A lower bound worked in full for PF₂⁻, (4e, 4o)

The model geometry is C2v, with these bond lengths in Å: each P–F 1.71. Angle: F1–P–F2 97°. H is the Coulomb Hamiltonian of 4 electrons in the 4 natural orbitals of a ¹A₁ CASSCF/cc-pVDZ solution, with 15 inner orbitals (7 a₁, 1 a₂, 3 b₁, 4 b₂) kept full.

Orbitals (C2v labels; main atomic weights):
1 (a₁): σ(P–F); F 2p 70%, P 3p 23%
2 (b₂): σ(P–F); F 2p 78%, P 3p 14%
3 (a₁): σ*(P–F); P 3p 49%, F 2p 17%, non-valence 19%
4 (b₂): σ*(P–F); P 3p 50%, F 2p 11%, non-valence 35%

With E_pq = Σ_σ a†_pσ a_qσ, and leaving out the constant energy of the nuclei and inner orbitals, H = Σ h_pq E_pq + ½ Σ (pq|rs)(E_pq E_rs − δ_qr E_ps). The integrals below, rounded to whole millihartrees (mEh), define this finite model, whose lower bounds say nothing about the continuum. Those not related to them by permutation symmetry are zero.
h₁₁ = −1846, h₂₂ = −1889, h₃₃ = −938, h₄₄ = −723, h₁₃ = 163, h₂₄ = 154
(11|11) = 517, (22|22) = 554, (33|33) = 536, (44|44) = 525, (11|22) = 532, (11|33) = 508, (11|44) = 498, (22|33) = 516, (22|44) = 514, (33|44) = 512
(12|12) = 266, (13|13) = 114, (14|14) = 91, (23|23) = 114, (24|24) = 107, (34|34) = 176
(11|13) = −86, (11|24) = −84, (12|14) = −114, (12|23) = −139, (12|34) = 206, (13|22) = −104, (13|24) = 105, (13|33) = −56, (13|44) = −63, (14|23) = 100, (14|34) = −91, (22|24) = −95, (23|34) = −110, (24|33) = −64, (24|44) = −53

Enclose its lowest singlet energy E by a trial state and a certificate short enough to check.

Energy bounds are rounded outwards (lower ones down, upper ones up), and floors on eigenvalues and the certificate's constant are rounded down. Gaps come from the printed energies.

The determinant Φ with occupations |2200⟩ has E₀ = 2h₁₁ + 2h₂₂ + (11|11) + (22|22) + 4(11|22) − 2(12|12) = −4803. These orthogonal functions have its spin:
E₃₁²Φ/2, with coupling to Φ (13|13) = 114, lies −2h₁₁ + 2h₃₃ − (11|11) + (33|33) − 4(11|22) + 4(22|33) + 2(12|12) − 2(23|23) = 2075 above it
E₃₂E₄₁Φ, with squared norm 4 and coupling to Φ −2(13|24) + 4(14|23) = 190
E₄₂²Φ/2, with coupling to Φ (24|24) = 107
E₃₂²Φ/2, with coupling to Φ (23|23) = 114
E₄₁²Φ/2, with coupling to Φ (14|14) = 91
On Φ and these, H − E₀ has the lower triangle [0; 114, 2075; 190, −622, 9442; 107, 0, −622, 2517; 114, 266, −12, 176, 2092; 91, 176, −12, 266, 0, 2500]. The coefficients 1, −0.05, −0.03, −0.04, −0.04, −0.03 give E ≤ −4803 − 23.2459/1.0102 ≤ −4826.01. Full CI, which is numerically exact, gives E ≤ −4844.640, so the correlation energy E₀ − E is 41.640 mEh.

On 4 electrons, H is a sum over pairs of K = (h + h′)/3 + v, where h and h′ act on the pair's two electrons and v is their repulsion. A singlet has on average 3 singlet and 3 triplet pairs. Each costs at least K's lowest eigenvalue for its spin (the D condition). The normalized pair 11 has 2×(−1846)/3 + 517 = −713.7, and 12 has (−1846 − 1889)/3 + 532 ± 266. Here are K's blocks, as rounded lower triangles, each with a floor on its eigenvalues that was proved by exact elimination.
Singlet 11, 13, 22, 24, 33, 44: [−713.7; −44.8, −306.0; 266.0, −196.6, −705.3; −161.2, 306.0, −61.8, −249.7; 114.0, −2.4, 114.0, −155.6, −89.3; 91.0, −128.7, 107.0, −2.4, 176.0, 43.0] ≥ −1014.9
Singlet 12, 14, 23, 34: [−447.0; −146.7, −267.3; −188.7, 311.0, −312.3; 205.0, −99.7, −122.7, 134.3] ≥ −621.9
Triplet 12, 14, 23, 34: [−979.0; 81.3, −449.3; −89.3, 101.0, −540.3; 5.0, 82.3, −97.3, −217.7] ≥ −1015.7
Triplet 13, 24: [−534.0; 106.0, −463.7] ≥ −610.6
So E ≥ −3×1014.9 − 3×1015.7 = −6091.8, a gap of 2995% of the correlation energy.

Holes give the Q condition. The full shell has the Fock elements F₁₁ = −1846 + 517 + 2×532 − 266 + 2×508 − 114 + 2×498 − 91 = 1276, F₂₂ = −1889 + 554 + 2×532 − 266 + 2×516 − 114 + 2×514 − 107 = 1302, F₃₃ = −938 + 536 + 2×508 − 114 + 2×516 − 114 + 2×512 − 176 = 2266, F₄₄ = −723 + 525 + 2×498 − 91 + 2×514 − 107 + 2×512 − 176 = 2476, F₁₃ = −83 and F₂₄ = −66, and the energy tr(h + F) = 1924. Its 4 holes have −F for h and the same repulsion, and form 3 singlet and 3 triplet pairs.
Singlet 11, 13, 22, 24, 33, 44: [−333.7; −82.5, −558.7; 266.0, −196.6, −314.0; −161.2, 306.0, −103.2, −638.3; 114.0, −40.1, 114.0, −155.6, −974.7; 91.0, −128.7, 107.0, −43.8, 176.0, −1125.7] ≥ −1267.6
Singlet 12, 14, 23, 34: [−61.3; −176.0, −661.7; −215.3, 311.0, −559.3; 205.0, −126.3, −152.0, −892.7] ≥ −969.9
Triplet 12, 14, 23, 34: [−593.3; 52.0, −843.7; −62.7, 101.0, −787.3; 5.0, 55.7, −68.0, −1244.7] ≥ −1266.9
Triplet 13, 24: [−786.7; 106.0, −852.3] ≥ −930.5
So E ≥ 1924 − 3×1267.6 − 3×1266.9 = −5679.5, a gap of 2005%.

Subtracting squares first does better. Let γ_pq = ⟨E_pq⟩ and Γ_pq,rs = Σ_στ ⟨a†_pσ a†_qτ a_sτ a_rσ⟩ = Γ_qp,sr = Γ_rs,pq in a real state, so that ⟨H⟩ = Σ h_pq γ_pq + ½ Σ (pr|qs) Γ_pq,rs. ‖B‖² is ⟨B†B⟩ summed over any spin components, P†_pq = a†_p↑a†_q↓ + a†_q↑a†_p↓ (one term if p = q), and σ_pq = a†_p σ a_q with Pauli's matrices.
s₁ = ‖P†₁₂ − 0.76P†₂₃ − 0.56P†₁₄ + 0.11P†₃₄‖² = 3.8066 − 1.3136γ₁₁ − 1.5776γ₂₂ − 0.5897γ₃₃ − 0.3257γ₄₄ + 1.6432γ₁₃ + 1.2872γ₂₄ + Γ₁₂,₁₂ + Γ₁₂,₂₁ + 0.3136Γ₁₄,₁₄ + 0.3136Γ₁₄,₄₁ + 0.5776Γ₂₃,₂₃ + 0.5776Γ₂₃,₃₂ + 0.0121Γ₃₄,₃₄ + 0.0121Γ₃₄,₄₃ − 1.12Γ₁₂,₁₄ − 1.52Γ₁₂,₂₃ − 1.52Γ₁₂,₃₂ + 0.22Γ₁₂,₃₄ − 1.12Γ₁₂,₄₁ + 0.22Γ₁₂,₄₃ + 0.8512Γ₁₄,₂₃ + 0.8512Γ₁₄,₃₂ − 0.1232Γ₁₄,₃₄ − 0.1232Γ₁₄,₄₃ − 0.1672Γ₂₃,₃₄ − 0.1672Γ₂₃,₄₃
s₂ = ‖P†₂₂ + 0.89P†₁₁ + 0.12P†₃₃ + 0.09P†₄₄‖² = 1.8146 − 0.7921γ₁₁ − γ₂₂ − 0.0144γ₃₃ − 0.0081γ₄₄ + 0.39605Γ₁₁,₁₁ + 0.5Γ₂₂,₂₂ + 0.0072Γ₃₃,₃₃ + 0.00405Γ₄₄,₄₄ + 0.89Γ₁₁,₂₂ + 0.1068Γ₁₁,₃₃ + 0.0801Γ₁₁,₄₄ + 0.12Γ₂₂,₃₃ + 0.09Γ₂₂,₄₄ + 0.0108Γ₃₃,₄₄
s₃ = ‖P†₁₃ − P†₁₁ + 0.94P†₂₄ − 0.08P†₃₃‖² = 4.7736 − 2γ₁₁ − 0.8836γ₂₂ − 1.0064γ₃₃ − 0.8836γ₄₄ + 2.16γ₁₃ + 0.5Γ₁₁,₁₁ + Γ₁₃,₁₃ + Γ₁₃,₃₁ + 0.8836Γ₂₄,₂₄ + 0.8836Γ₂₄,₄₂ + 0.0032Γ₃₃,₃₃ − 2Γ₁₁,₁₃ − 1.88Γ₁₁,₂₄ + 0.08Γ₁₁,₃₃ + 1.88Γ₁₃,₂₄ − 0.16Γ₁₃,₃₃ + 1.88Γ₁₃,₄₂ − 0.1504Γ₂₄,₃₃
s₄ = ‖P†₁₃ − 0.92P†₂₂ + 0.9P†₂₄ − 0.06P†₄₄‖² = 4.47 − γ₁₁ − 1.6564γ₂₂ − γ₃₃ − 0.8136γ₄₄ + 1.764γ₂₄ + Γ₁₃,₁₃ + Γ₁₃,₃₁ + 0.4232Γ₂₂,₂₂ + 0.81Γ₂₄,₂₄ + 0.81Γ₂₄,₄₂ + 0.0018Γ₄₄,₄₄ − 1.84Γ₁₃,₂₂ + 1.8Γ₁₃,₂₄ + 1.8Γ₁₃,₄₂ − 0.12Γ₁₃,₄₄ − 1.656Γ₂₂,₂₄ + 0.0552Γ₂₂,₄₄ − 0.108Γ₂₄,₄₄
s₅ = ‖P†₁₂ + 0.94P†₂₃ + 0.51P†₁₄ + 0.09P†₃₄‖² = 4.3036 − 1.2601γ₁₁ − 1.8836γ₂₂ − 0.8917γ₃₃ − 0.2682γ₄₄ − 1.9718γ₁₃ − 1.1892γ₂₄ + Γ₁₂,₁₂ + Γ₁₂,₂₁ + 0.2601Γ₁₄,₁₄ + 0.2601Γ₁₄,₄₁ + 0.8836Γ₂₃,₂₃ + 0.8836Γ₂₃,₃₂ + 0.0081Γ₃₄,₃₄ + 0.0081Γ₃₄,₄₃ + 1.02Γ₁₂,₁₄ + 1.88Γ₁₂,₂₃ + 1.88Γ₁₂,₃₂ + 0.18Γ₁₂,₃₄ + 1.02Γ₁₂,₄₁ + 0.18Γ₁₂,₄₃ + 0.9588Γ₁₄,₂₃ + 0.9588Γ₁₄,₃₂ + 0.0918Γ₁₄,₃₄ + 0.0918Γ₁₄,₄₃ + 0.1692Γ₂₃,₃₄ + 0.1692Γ₂₃,₄₃
s₆ = ‖σ₁₃ + 0.86σ₂₄ − 0.1σ₃₁ − 0.09σ₄₂‖² = 0.03γ₁₁ + 0.0243γ₂₂ + 3γ₃₃ + 2.2188γ₄₄ − 2.02Γ₁₃,₁₃ − 1.01Γ₁₃,₃₁ − 1.4954Γ₂₄,₂₄ − 0.7477Γ₂₄,₄₂ + 0.6Γ₁₁,₃₃ + 0.352Γ₁₂,₃₄ + 0.704Γ₁₂,₄₃ − 3.476Γ₁₄,₂₃ − 1.738Γ₁₄,₃₂ + 0.4644Γ₂₂,₄₄
s₇ = ‖σ₂₃ + 0.97σ₁₄ − 0.11σ₃₂ − 0.09σ₄₁‖² = 0.0243γ₁₁ + 0.0363γ₂₂ + 3γ₃₃ + 2.8227γ₄₄ − 1.898Γ₁₄,₁₄ − 0.949Γ₁₄,₄₁ − 2.0242Γ₂₃,₂₃ − 1.0121Γ₂₃,₃₂ + 0.5238Γ₁₁,₄₄ + 0.7868Γ₁₂,₃₄ + 0.3934Γ₁₂,₄₃ − 3.9196Γ₁₃,₂₄ − 1.9598Γ₁₃,₄₂ + 0.66Γ₂₂,₃₃
s₈ = ‖σ₁₁ + 0.75σ₂₂‖² = 3γ₁₁ + 1.6875γ₂₂ − 3Γ₁₁,₁₁ − 1.5Γ₁₂,₁₂ − 3Γ₁₂,₂₁ − 1.6875Γ₂₂,₂₂
s₉ = ‖E₂₄ + 0.6E₁₃ + 0.11E₃₁ + 0.1E₄₂‖² = 0.0121γ₁₁ + 0.01γ₂₂ + 0.36γ₃₃ + γ₄₄ + 0.3721Γ₁₃,₃₁ + 1.01Γ₂₄,₄₂ + 0.132Γ₁₁,₃₃ + 0.34Γ₁₂,₃₄ + 1.222Γ₁₄,₃₂ + 0.2Γ₂₂,₄₄

In ⟨H⟩ − 254.3s₁ − 296s₂ − 112s₃ − 140s₄ − 65s₅ − 89s₆ − 84.8s₇ − 16.9s₈ − 17s₉, these coefficients change:
constant: −3.8066×254.3 − 1.8146×296 − 4.7736×112 − 4.47×140 − 4.3036×65 ≥ −2945.32
γ₁₁: −1846 + 1.3136×254.3 + 0.7921×296 + 2×112 + 140 + 1.2601×65 − 0.03×89 − 0.0243×84.8 − 3×16.9 − 0.0121×17 ≈ −887.22
γ₂₂: −1889 + 1.5776×254.3 + 296 + 0.8836×112 + 1.6564×140 + 1.8836×65 − 0.0243×89 − 0.0363×84.8 − 1.6875×16.9 − 0.01×17 ≈ −772.45
γ₃₃: −938 + 0.5897×254.3 + 0.0144×296 + 1.0064×112 + 140 + 0.8917×65 − 3×89 − 3×84.8 − 0.36×17 ≈ −1000.62
γ₄₄: −723 + 0.3257×254.3 + 0.0081×296 + 0.8836×112 + 0.8136×140 + 0.2682×65 − 2.2188×89 − 2.8227×84.8 − 17 ≈ −861.31
γ₁₃: 326 − 1.6432×254.3 − 2.16×112 + 1.9718×65 ≈ −205.62
γ₂₄: 308 − 1.2872×254.3 − 1.764×140 + 1.1892×65 ≈ −189
Γ₁₁,₁₁: 258.5 − 0.39605×296 − 0.5×112 + 3×16.9 ≈ 135.97
Γ₁₂,₁₂: 532 − 254.3 − 65 + 1.5×16.9 = 238.05
Γ₁₂,₂₁: 266 − 254.3 − 65 + 3×16.9 = −2.6
Γ₁₃,₁₃: 508 − 112 − 140 + 2.02×89 = 435.78
Γ₁₃,₃₁: 114 − 112 − 140 + 1.01×89 − 0.3721×17 ≈ −54.44
Γ₁₄,₁₄: 498 − 0.3136×254.3 − 0.2601×65 + 1.898×84.8 ≈ 562.3
Γ₁₄,₄₁: 91 − 0.3136×254.3 − 0.2601×65 + 0.949×84.8 ≈ 74.82
Γ₂₂,₂₂: 277 − 0.5×296 − 0.4232×140 + 1.6875×16.9 ≈ 98.27
Γ₂₃,₂₃: 516 − 0.5776×254.3 − 0.8836×65 + 2.0242×84.8 ≈ 483.33
Γ₂₃,₃₂: 114 − 0.5776×254.3 − 0.8836×65 + 1.0121×84.8 ≈ −4.49
Γ₂₄,₂₄: 514 − 0.8836×112 − 0.81×140 + 1.4954×89 ≈ 434.73
Γ₂₄,₄₂: 107 − 0.8836×112 − 0.81×140 + 0.7477×89 − 1.01×17 ≈ −55.99
Γ₃₃,₃₃: 268 − 0.0072×296 − 0.0032×112 ≈ 265.51
Γ₃₄,₃₄: 512 − 0.0121×254.3 − 0.0081×65 ≈ 508.4
Γ₃₄,₄₃: 176 − 0.0121×254.3 − 0.0081×65 ≈ 172.4
Γ₄₄,₄₄: 262.5 − 0.00405×296 − 0.0018×140 ≈ 261.05
Γ₁₁,₁₃: −172 + 2×112 = 52
Γ₁₁,₂₂: 266 − 0.89×296 = 2.56
Γ₁₁,₂₄: −228 + 1.88×112 = −17.44
Γ₁₁,₃₃: 114 − 0.1068×296 − 0.08×112 − 0.6×89 − 0.132×17 ≈ 17.78
Γ₁₁,₄₄: 91 − 0.0801×296 − 0.5238×84.8 ≈ 22.87
Γ₁₂,₁₄: −168 + 1.12×254.3 − 1.02×65 ≈ 50.52
Γ₁₂,₂₃: −278 + 1.52×254.3 − 1.88×65 ≈ −13.66
Γ₁₂,₃₂: −208 + 1.52×254.3 − 1.88×65 ≈ 56.34
Γ₁₂,₃₄: 210 − 0.22×254.3 − 0.18×65 − 0.352×89 − 0.7868×84.8 − 0.34×17 ≈ 38.53
Γ₁₂,₄₁: −228 + 1.12×254.3 − 1.02×65 ≈ −9.48
Γ₁₂,₄₃: 200 − 0.22×254.3 − 0.18×65 − 0.704×89 − 0.3934×84.8 ≈ 36.34
Γ₁₃,₂₂: −278 + 1.84×140 = −20.4
Γ₁₃,₂₄: 412 − 1.88×112 − 1.8×140 + 3.9196×84.8 ≈ 281.82
Γ₁₃,₃₃: −112 + 0.16×112 = −94.08
Γ₁₃,₄₂: 200 − 1.88×112 − 1.8×140 + 1.9598×84.8 ≈ −96.37
Γ₁₃,₄₄: −182 + 0.12×140 = −165.2
Γ₁₄,₂₃: 412 − 0.8512×254.3 − 0.9588×65 + 3.476×89 ≈ 442.58
Γ₁₄,₃₂: 210 − 0.8512×254.3 − 0.9588×65 + 1.738×89 − 1.222×17 ≈ 65.13
Γ₁₄,₃₄: −126 + 0.1232×254.3 − 0.0918×65 ≈ −100.64
Γ₁₄,₄₃: −182 + 0.1232×254.3 − 0.0918×65 ≈ −156.64
Γ₂₂,₂₄: −190 + 1.656×140 = 41.84
Γ₂₂,₃₃: 114 − 0.12×296 − 0.66×84.8 ≈ 22.51
Γ₂₂,₄₄: 107 − 0.09×296 − 0.0552×140 − 0.4644×89 − 0.2×17 ≈ 27.9
Γ₂₃,₃₄: −220 + 0.1672×254.3 − 0.1692×65 ≈ −188.48
Γ₂₃,₄₃: −128 + 0.1672×254.3 − 0.1692×65 ≈ −96.48
Γ₂₄,₃₃: −220 + 0.1504×112 ≈ −203.16
Γ₂₄,₄₄: −106 + 0.108×140 = −90.88
Γ₃₃,₄₄: 176 − 0.0108×296 ≈ 172.8
Sharing each, unrounded, among its equal moments gives new integrals, and a new K.
Singlet 11, 13, 22, 24, 33, 44: [−319.54; −11.70, −247.94; 2.56, −14.42, −318.43; −12.33, 92.73, −14.96, −165.85; 17.78, −114.99, 22.51, −143.65, −136.06; 22.87, −116.81, 27.90, −108.81, 172.80, −52.11] ≥ −321.64
Singlet 12, 14, 23, 34: [−317.77; −10.98, 54.27; −12.93, 253.85, −112.18; 37.43, −162.91, −173.98, 60.15] ≥ −321.59
Triplet 12, 14, 23, 34: [−312.57; −1.50, −95.37; −0.73, 188.73, −103.20; 1.09, −6.27, −14.50, −284.64] ≥ −312.65
Triplet 13, 24: [−139.06; 189.10, −53.87] ≥ −290.31
So E ≥ −2945.32 − 3×321.64 − 3×312.65 = −4848.19, a gap of 8.5%, and with the short trial state −4848.19 ≤ E ≤ −4826.01.

What each square buys, with the weights optimized afresh each time:
square | E ≥ with those up to it | E ≥ with all but it
s₁ | −5447 | −5487
s₂ | −5064 | −5366
s₃ | −5046 | −4984.3
s₄ | −4996.4 | −4969.2
s₅ | −4907.1 | −4961.9
s₆ | −4893.9 | −4890.2
s₇ | −4874.7 | −4880.7
s₈ | −4849.3 | −4873.6
s₉ | −4847.8 | −4849.3

A semidefinite program over all squares of aa, a†a† and a†a (DQG) certifies −4844.697 (a gap of 0.14%, in 0.03 s). Adding T1 and T2′, the sums of two squares of cubic operators whose three-electron terms cancel, gives −4844.641 (exact but for rounding).